Replacing the long-range repulsion in a C₁₂H₁₂ non-Kekulé diradical with one hexagon by a short-range lower bound

The molecule is C₁₂H₁₂, with the SMILES [CH2]C(=C)c1ccc(C([CH2])=C)cc1. Its 12 carbons, numbered in that order, have one π orbital each, and the 12 bonds are 1–2–3, 4–5–6–7–8–9, 11–12, 2–4, 4–12, 7–11 and 8–10. The Hamiltonian is H = −t Σ hᵢⱼ + U Σ nᵢ↑nᵢ↓ + Σ Vᵢⱼ(nᵢ − 1)(nⱼ − 1), where hᵢⱼ = Σσ (c†ᵢσ cⱼσ + h.c.) hops along a bond. Here t = 2.4 eV and U = 11.13 eV. The geometry is idealized as flat, with bonds of 1.4 Å, regular rings, radial bonds from the rings and 120° angles in the chains; 1–2–4–5 and 6–7–8–10 are trans. The last sum has each pair of atoms once. At r Å apart, Vᵢⱼ is the Mataga–Nishimoto form U/(1 + Ur/14.4) rounded to 0.01 eV, which at the shortest distances gives 5.35 eV at 1.40 Å, 3.87 eV at 2.425 Å and 3.52 eV at 2.80 Å.

E₀ is the lowest energy of this finite Pariser–Parr–Pople model with 12 π electrons. How much of the repulsion can a short-range model keep, while staying below it as an operator?

Bounds are rounded outwards (lower ones down, upper ones up), and the uniform repulsion W is rounded down. Errors come from the printed numbers.

Up to one-body terms the repulsion is ½Σᵢⱼ Vᵢⱼnᵢnⱼ, with Vᵢᵢ = U. Its rows for inequivalent atoms are:
atom 1: 11.13, 5.35, 3.87, 3.87, 2.88, 2.34, 2.27, 1.87, 1.65, 1.74, 2.62, 3.52
atom 2: 5.35, 11.13, 5.35, 5.35, 3.87, 2.88, 2.62, 2.09, 1.87, 1.87, 2.88, 3.87
atom 4: 3.87, 5.35, 3.87, 11.13, 5.35, 3.87, 3.52, 2.62, 2.27, 2.27, 3.87, 5.35
atom 5: 2.88, 3.87, 3.52, 5.35, 11.13, 5.35, 3.87, 2.88, 2.62, 2.34, 3.52, 3.87

Put xᵢ = nᵢ − 1, so that Σxᵢ = 0; all eigenvalues below are on such neutral vectors. If V − W is positive semidefinite on them, dropping ½x·(V − W)x can only lower the energy. This is Onsager's argument, and it leaves the repulsion W and a one-body potential. The simpler model's ground state, tried in the full H, also gives an upper bound. A uniform on-site W can be as large as V's least eigenvalue, 4.480 eV, whose charge pattern is (0.11, −0.29, 0.11, 0.44, −0.32, 0.32, −0.44, 0.29, −0.11, −0.11, 0.32, −0.32). With W = 4.47 eV, the dropped term's mean in H's numerical ground state is spread over V's eigenvectors as follows.

eigenvalue v | ⟨x²⟩ along it | ½(v − 4.47)⟨x²⟩
4.480 | 0.6185 | 0.003
4.716 | 0.4958 | 0.061
5.168 | 0.4788 | 0.167
5.358 | 0.4545 | 0.202
5.881 | 0.4177 | 0.295
6.954 | 0.2036 | 0.253
7.242 | 0.2104 | 0.292
7.393 | 0.2113 | 0.309
9.486 | 0.1896 | 0.476
11.018 | 0.0540 | 0.177
17.349 | 0.0480 | 0.309

A small semidefinite program then chooses, for each of three ranges, a W that is positive semidefinite on neutral vectors and makes that mean nearly least, and V − W ⪰ 0 is checked exactly after rounding. The table has one entry of each symmetry class where some W isn't 0.

atom or pair | V | W on-site | W up to one bond | W up to two bonds
1 | 11.13 | 7.01 | 6.63 | 7.13
2 | 11.13 | 3.24 | 5.72 | 6.70
4 | 11.13 | 4.31 | 6.11 | 6.88
5 | 11.13 | 4.55 | 6.53 | 6.79
1–2 | 5.35 | 0 | 0.67 | 1.36
2–4 | 5.35 | 0 | 0.80 | 1.44
4–5 | 5.35 | 0 | 0.97 | 1.27
5–6 | 5.35 | 0 | 1.35 | 1.40
1–3 | 3.87 | 0 | 0 | 0.60
1–4 | 3.87 | 0 | 0 | 0.43
2–5 | 3.87 | 0 | 0 | 0.20
4–6 | 3.87 | 0 | 0 | 0.23
5–12 | 3.87 | 0 | 0 | 0.19

Each interacting model's energy is certified by Barta's inequality in Lieb's cone of spin-reflection-positive states, in about 11 s. The best determinant found, which breaks spin symmetry with |n↑ − n↓| up to 0.77, gives −19.038 eV, which is 2.113 eV above the last row's upper bound. Errors are measured from that bound, as shares of this correlation energy.

W | largest eigenvalue of V − W | dropped term's mean in H's state | Σ⟨nᵢ↑nᵢ↓⟩ in the simpler model | E₀ ≥ | E₀ ≤ | lower bound's error
none (Hartree) | 17.35 | 10.102 | degenerate | −34.521 | – | 633%
uniform on-site | 12.88 | 2.544 | 1.96 | −24.011 | −20.786 | 135%
on-site | 12.33 | 2.058 | 1.87 | −23.438 | −20.887 | 108%
up to one bond | 9.85 | 0.844 | 1.78 | −22.043 | −21.099 | 42%
up to two bonds | 7.45 | 0.562 | 1.75 | −21.739 | −21.123 | 28%
all of V | 0.00 | 0.000 | 1.69 | −21.152 | −21.151 | –

Cutting V off in the fluctuations x, while keeping the one-body potential, isn't safe. Taking U alone or U and the bonds' Vᵢⱼ as W leaves least eigenvalues of −6.65 and −8.27 eV in V − W, and gives energies of about −14.435 and −21.538 eV, the first of which is above E₀.